A one-dimensional mixture of one Bose gas and one Fermi gas with contact repulsion

Spinless particles fill an infinite line, with ħ = 1, total density 1 and pair potentials λc δ(x − x′). We bound the ground-state energy per particle, E, at λ = 0.02, 0.2, 0.5 and 5.

Species | Density | Mass | c with A | c with B
A (boson) | 0.4 | 1 | 3 | 3
B (fermion) | 0.6 | 1 | 3 | –

Bounds on E and e(γ) are rounded outwards (lower ones down, upper ones up). Gaps come from the printed numbers.

A Lieb–Liniger gas of density n, inverse mass μ and coupling g has the energy density μn³e(γ)/2, with γ = g/(μn). Here e rises from γ at weak coupling to π²/3, and is enclosed from its integral equation, at the unrounded γ. The lowest state of any symmetry is bosonic, so this is a lower bound for any set of species that share μ and g. Split H into such pieces, where the μ's of those that hold a species add to at most its 1/mass, and the g's of those that hold a pair to at most its λc. The pieces' energies add to a lower bound. Like fermions never meet, so their coupling counts as ∞.

λ | Piece | n | μ | g | γ | e(γ) ≥ | Energy
0.02 | AB | 1 | 0.016 | 0.06 | 3.75 | 1.5314 | 0.01225
0.02 | B | 0.6 | 0.984 | ∞ | ∞ | 3.2898 | 0.34961
So E ≥ 0.3618.
0.2 | AB | 1 | 0.16 | 0.6 | 3.75 | 1.531 | 0.1225
0.2 | B | 0.6 | 0.84 | ∞ | ∞ | 3.289 | 0.2984
So E ≥ 0.420.
0.5 | AB | 1 | 0.4 | 1.5 | 3.75 | 1.531 | 0.3062
0.5 | B | 0.6 | 0.6 | ∞ | ∞ | 3.289 | 0.2131
So E ≥ 0.519.
5 | AB | 1 | 1 | 15 | 15.0 | 2.571 | 1.2855
So E ≥ 1.285.

From above, a group of species shares one Lieb–Liniger wavefunction, with μ averaged over its particles and g over its pairs. Groups that overlap are independent, and add the mean field λc n n′ for each two of their species. Separate domains divide the line; n is then the density inside one, and its energy is weighted by its share.

λ | Group | Domain (share) | n | μ | g | γ | e(γ) ≤ | Energy
0.02 | A | 1 (1) | 0.4 | 1 | 0.06 | 0.150 | 0.1269 | 0.00406
0.02 | B | 1 (1) | 0.6 | 1 | ∞ | ∞ | 3.290 | 0.35532
Mean field adds 0.01440, so E ≤ 0.3738.
0.2 | A | 1 (1) | 0.4 | 1 | 0.6 | 1.50 | 0.8624 | 0.0276
0.2 | B | 1 (1) | 0.6 | 1 | ∞ | ∞ | 3.290 | 0.3553
Mean field adds 0.1440, so E ≤ 0.527.
0.5 | A | 1 (1) | 0.4 | 1 | 1.5 | 3.75 | 1.532 | 0.0490
0.5 | B | 1 (1) | 0.6 | 1 | ∞ | ∞ | 3.290 | 0.3553
Mean field adds 0.3600, so E ≤ 0.765.
5 | A | 1 (0.37) | 40/37 | 1 | 15 | 13.9 | 2.526 | 0.5904
5 | B | 2 (0.63) | 20/21 | 1 | ∞ | ∞ | 3.290 | 0.8952
So E ≤ 1.486.

Method | λ = 0.02 | λ = 0.2 | λ = 0.5 | λ = 5
E ≥, pieces of one species (0.08 s per λ) | 0.3593 | 0.382 | 0.404 | 0.450
E ≥, pieces of up to two species (0.03 s) | 0.3618 | 0.420 | 0.519 | 1.285
E ≤, all independent | 0.3738 | 0.527 | 0.765 | 4.051
E ≤, one group | 1.6450 | 1.645 | 1.645 | 1.645
E ≤, all apart | 0.4765 | 0.741 | 0.943 | 1.486
E ≤, best grouping | 0.3738 | 0.527 | 0.765 | 1.486
best gap/upper bound | 3.2% | 20% | 32% | 14%